Pairing of 5 active electrons in shells of a circular disc: quasi-spin bounds

Above seven frozen levels, the model keeps six levels at ε = 0, 0.4, 0.6, 2.4, 2.8, 3.2 (in model units), with room for 2, 1, 2, 2, 2, 2 time-reversed pairs. Of the 5 electrons, one in level 1 stays unpaired (seniority 1), and its fixed energy 0 is left out. With p_j pairs in level j, and S₊ = Σ S_j₊ creating a pair in any state,
H = 0.8 p₂ + 1.2 p₃ + 4.8 p₄ + 5.6 p₅ + 6.4 p₆ − G S₊S₋, G = 1.5.
Bound the lowest energy E in this sector.

Bounds are rounded outwards (lower ones down, upper ones up), and the terms that go into them to the safe side. Gaps come from the printed numbers, unless stated otherwise.

Blocking leaves Ω = 1, 1, 2, 2, 2, 2 places for 2 pairs. The levels are quasi-spins 1/2, 1/2, 1, 1, 1, 1, with S_j₊S_j₋ = p_j(Ω_j − p_j + 1). The Fermi sea p = (1, 1, 0, 0, 0, 0) gives E ≤ 0.8 − 1.5·(1·1 + 1·1) = −2.2. The total quasi-spin is ≤ 5, so its Casimir gives S₊S₋ ≤ 2·9 = 18 and E ≥ 0.8 − 1.5·18 = −26.2. The state φ that attains 18 fills each level to 1/5, and has energy (1/5)·36.8 − 27 ≤ −19.64.

Cauchy–Schwarz. With weights w = 0.128, 0.12, 0.231, 0.182, 0.173, 0.166 of sum 1, S₊S₋ ≤ Σ S_j₊S_j₋/w_j, so H ≥ Σ f_j(p_j) with convex f_j:
f₁ = −(1.5/0.128) p(2 − p), increments −11.72
f₂ = 0.8 p − (1.5/0.12) p(2 − p), increments −11.70
f₃ = 1.2 p − (1.5/0.231) p(3 − p), increments −11.79, 1.20
f₄ = 4.8 p − (1.5/0.182) p(3 − p), increments −11.68, 4.80
f₅ = 5.6 p − (1.5/0.173) p(3 − p), increments −11.74, 5.60
f₆ = 6.4 p − (1.5/0.166) p(3 − p), increments −11.67, 6.40
The 2 smallest increments end at −11.74 (next: −11.72) and give p = (0, 0, 1, 0, 1, 0), so E ≥ 0 + 0 − 11.788 + 0 − 11.742 + 0 ≥ −23.53.

Cooper pairs as bosons. Since p_j ≥ S_j₊S_j₋/Ω_j, Cauchy–Schwarz shows that each pair has at least the energy z, for any z < 0 with G Σ Ω_j/(2ε_j − z) ≤ 1. At z = −11.726 that sum is 1.5·(1/11.726 + 1/12.526 + 2/12.926 + 2/16.526 + 2/17.326 + 2/18.126) < 1, so E ≥ 2·(−11.726) ≥ −23.46.

Two-level pieces. Write H as a sum of five pieces, each with one step of the spectrum and a share of G, so that E is at least the sum of their minima. With q pairs above level k, a piece is tridiagonal in q, for two quasi-spins that Perron–Frobenius makes maximal.
k | piece | quasi-spins | q | lowest ≥
1 | 0.8 q − 0.165 S₊S₋ | 1/2, 9/2 | 1 to 2 | −1.612
2 | 0.4 q − 0.09 S₊S₋ | 1, 4 | 0 to 2 | −1.041
3 | 3.6 q − 0.945 S₊S₋ | 2, 3 | 0 to 2 | −13.298
4 | 0.8 q − 0.18 S₊S₋ | 3, 2 | 0 to 2 | −2.739
5 | 0.8 q − 0.12 S₊S₋ | 4, 1 | 0 to 2 | −1.952
Piece 1 has diagonal (−0.85, −1.04) and off-diagonal −0.165·(4). Shifted by 1.612, its pivots are 0.762, 0.00035 > 0.
Piece 2 has diagonal (−0.18, −0.5, −0.46) and off-diagonal −0.09·(4, √28). Shifted by 1.041, its pivots are 0.861, 0.390, 0.00017 > 0.
Piece 3 has diagonal (−5.67, −5.85, −2.25) and off-diagonal −0.945·(6, √40). Shifted by 13.298, its pivots are 7.63, 3.23, 0.00053 > 0.
Summing all five, E ≥ −20.642.

Barta. No off-diagonal element of H is positive, so E is at least the least local energy Hψ/ψ of any ψ > 0. With the amplitude Π x_j^p_j on each placement of the 2 pairs, Hψ/ψ = Σ 2ε_j p_j − G[2 + (Σ p_j/x_j)(Σ (Ω_j − p_j) x_j)]. For x = 1, 0.9378, 0.9082, 0.7104, 0.6776, 0.6476, the five lowest of the 19 fillings p and the highest are
(0, 0, 0, 0, 0, 2): 12.8 − 1.5·(2 + 3.0884·6.5302) ≥ −20.452
(0, 0, 2, 0, 0, 0): 2.4 − 1.5·(2 + 2.2022·6.009) ≥ −20.450
(1, 0, 1, 0, 0, 0): 1.2 − 1.5·(2 + 2.1011·5.9172) ≥ −20.449
(1, 1, 0, 0, 0, 0): 0.8 − 1.5·(2 + 2.06633·5.8876) ≥ −20.449
(0, 0, 0, 2, 0, 0): 9.6 − 1.5·(2 + 2.81532·6.4046) ≥ −20.447
(1, 0, 0, 0, 0, 1): 6.4 − 1.5·(2 + 2.5441631·6.1778) ≥ −20.176
So E ≥ −20.452.

The projected BCS state (S₁₊ + 0.94 S₂₊ + 0.91 S₃₊ + 0.71 S₄₊ + 0.68 S₅₊ + 0.65 S₆₊)²|blocked⟩/2! has a squared norm of about 17.7, the t² coefficient of (1 + t) (1 + 0.8836 t) (1 + 0.8281 t)² (1 + 0.5041 t)² (1 + 0.4624 t)² (1 + 0.4225 t)². It has ⟨p⟩ ≈ 0.300, 0.271, 0.513, 0.331, 0.305, 0.281 and, from unrounded values, Σ 2ε_j⟨p_j⟩ ≤ 5.92581 and ⟨S₊S₋⟩ ≥ 17.521546, so E ≤ 5.92581 − 1.5·17.521546 ≤ −20.3565. Barta's least and greatest local energies Hψ/ψ for a converged ψ > 0 (19 components, 20 ms) give −20.3570 ≤ E ≤ −20.3569, with ⟨p⟩ ≈ 0.300, 0.271, 0.514, 0.332, 0.304, 0.279. That upper bound is a gain of 18.1569 on the sea, of which this projected state misses 0.0022%.

The column G = 1.5 gives the gap from each lower bound above to −20.3569, as a share of that gain. The other two use their own gains, and retuned, unrounded bounds.
method | G = 0.375 | G = 1.5 | G = 6 | time
Casimir | 184% | 32% | 7.1% | <1 ms
Cauchy–Schwarz | 47% | 17% | 13% | 30 ms
bosons | 47% | 17% | 5.6% | 0.1 s
two-level pieces | 28% | 1.6% | 0.080% | 0.1 s
Barta | 8.4% | 0.52% | 0.025% | 20 ms